The 0–0 Franck–Condon factor for ¹¹⁵In³²S → ¹¹⁵In³²S⁺

In the photoionization of ¹¹⁵In³²S, each electronic state has a vibrational Hamiltonian H = −B d²/dρ² + V on ρ = r/rₑ > 0, where r is the bond length and z = 1 − 1/ρ. In cm⁻¹, for the reduced mass 25.012 u, without rotation or electron spin:

¹¹⁵In³²S (²Σ⁺): rₑ = 2.307 Å, B = 0.1266, V = 242400z² − 451000z³ − 43000z⁴ + 169000z⁵ + 12000000z⁶, fitted to B3LYP/def2-TZVPP energies from 2.09 to 2.66 Å.
¹¹⁵In³²S⁺ (³Π): rₑ = 2.62 Å, B = 0.09819, V = 60200z² − 244000z³ + 310000z⁴ − 470000z⁵ + 6000000z⁶, fitted to B3LYP/def2-TZVPP energies from 2.42 to 3.02 Å.

Outside those ranges each V is only made to keep a single well. These rounded numbers define the problem. Use energy bounds to enclose q, the squared overlap in r of the two exact ground states. All claims are about this model, not about experiment.

Bounds, including any figure marked "at least", are rounded outwards (lower ones down, upper ones up), with Eckart's ε − L and α rounded up, and β − L down. Percentages, ratios and ⟨V⟩ (as ε less the kinetic energy) come from the printed numbers, but ε − L for several functions does not.

If a trial state has energy ε, and L ≤ E₀ and ε < β ≤ E₁, then Eckart's inequality limits its angle α from the ground state: sin²α ≤ (ε − L)/(β − L), in radians. A better L is Temple's, ε − σ²/(β − ε), where σ² is the energy variance. Kratzer's potential D(z − η)² supplies a first L, and β, through its levels D(1 − η)²(1 − g/n²), with g = D/B and n = v + ½ + √(g + ¼).

For ¹¹⁵In³²S, V ≥ 171260(z − 0.00035)² − 0.08 (g = 1352800) gives L = 147.0, and V ≥ 172000(z − 0.001)² − 1 gives β = 439.9. The state ρ^1381.4 exp(−1379ρ) has kinetic energy 0.1266·1379²/2761.8 = 87.171 and ⟨V⟩ ≈ 87.573, so ε ≤ 174.744. Then sin²α ≤ 27.8/292.9, and α ≤ 0.314. Its energy variance is 57.74, so Temple's bound is L = 174.525, which gives sin²α ≤ 0.219/265.3 and α ≤ 0.0288. On a grid, uncertified, α = 0.0073.

For ¹¹⁵In³²S⁺, V ≥ 30040(z − 0.00144)² − 0.13 (g = 305940) gives L = 53.9, and V ≥ 31000(z − 0.005)² − 2 gives β = 161.2. The state ρ^775.06 exp(−771ρ) has kinetic energy 0.09819·771²/1549.12 = 37.68 and ⟨V⟩ ≈ 38.44, so ε ≤ 76.12. Then sin²α ≤ 22.3/107.3, and α ≤ 0.474. Its energy variance is 96.24, so Temple's bound is L = 74.98, which gives sin²α ≤ 1.14/86.22 and α ≤ 0.116. On a grid, uncertified, α = 0.022.

In r the trial states decay as exp(−597.74599r) and exp(−294.27481r), and peak at 2.3110 and 2.6338 Å. With I(n, k) = Γ(n)/kⁿ their overlap is

I(2157.46, 892.0208)/√(I(2763.8, 1195.49198)·I(1551.12, 588.54962)) ≈ 0.0146 ≈ cos 1.5562.

Angles between states obey the triangle inequality, so with Temple's bounds the exact states are 1.5562 ± 0.1448 apart, and 0.000 ≤ q ≤ 0.026. The table's later rows mix in neighbouring powers of ρ, equally on both sides, and θ is the angle between the two trial states.

functions | L from | ε − L of ¹¹⁵In³²S | α of ¹¹⁵In³²S | ε − L of ¹¹⁵In³²S⁺ | α of ¹¹⁵In³²S⁺ | θ | q | width/0.000167 | time
1 | Kratzer | 27.8 | 0.314 | 22.3 | 0.474 | 1.5562 | [0.00, 0.52] | 311000% | –
1 | Temple | 0.219 | 0.0288 | 1.14 | 0.116 | 1.5562 | [0.000, 0.026] | 15600% | 7 ms
3 | Temple | 0.218 | 0.0287 | 1.13 | 0.115 | 1.5563 | [0.000, 0.025] | 15000% | 10 ms
5 | Temple | 0.000200 | 0.000869 | 0.00936 | 0.0105 | 1.55915 | [0.00000, 0.00053] | 317% | 20 ms
7 | Temple | 2.99×10⁻⁶ | 0.000107 | 0.000401 | 0.00217 | 1.558803 | [0.00009, 0.00021] | 72% | 30 ms
9 | Temple | 1.67×10⁻⁷ | 2.51×10⁻⁵ | 7.24×10⁻⁵ | 0.000922 | 1.5588405 | [0.000121, 0.000167] | 28% | 40 ms

Three functions gain almost nothing over one. From 1 to 9 functions the sum of Temple's two gaps shrinks 19000-fold, but that of the angles, which go as their square roots, only 150-fold. In the last row ¹¹⁵In³²S⁺ contributes 97% of the total. Harmonic states exp(−a(r − rₑ)²/2), with a₁ = 259.989 and a₂ = 114.068 Å⁻² and centres 0.313 Å apart, would give q = [2√(a₁a₂)/(a₁ + a₂)]·exp(−0.313²a₁a₂/(a₁ + a₂)) ≈ 0.000390, too high by at least 0.00022. In the Franck–Condon approximation, at least 99.9% of the transitions leave ¹¹⁵In³²S⁺ vibrationally excited. The nine functions put the zero-point energies in [174.68810, 174.68811] and [75.913799, 75.913873], so it changes by an amount in [−98.77432, −98.77422] cm⁻¹.

Gaps and ratios use the printed bounds unless stated. Intermediate decimals and uncertified values are each rounded from full precision.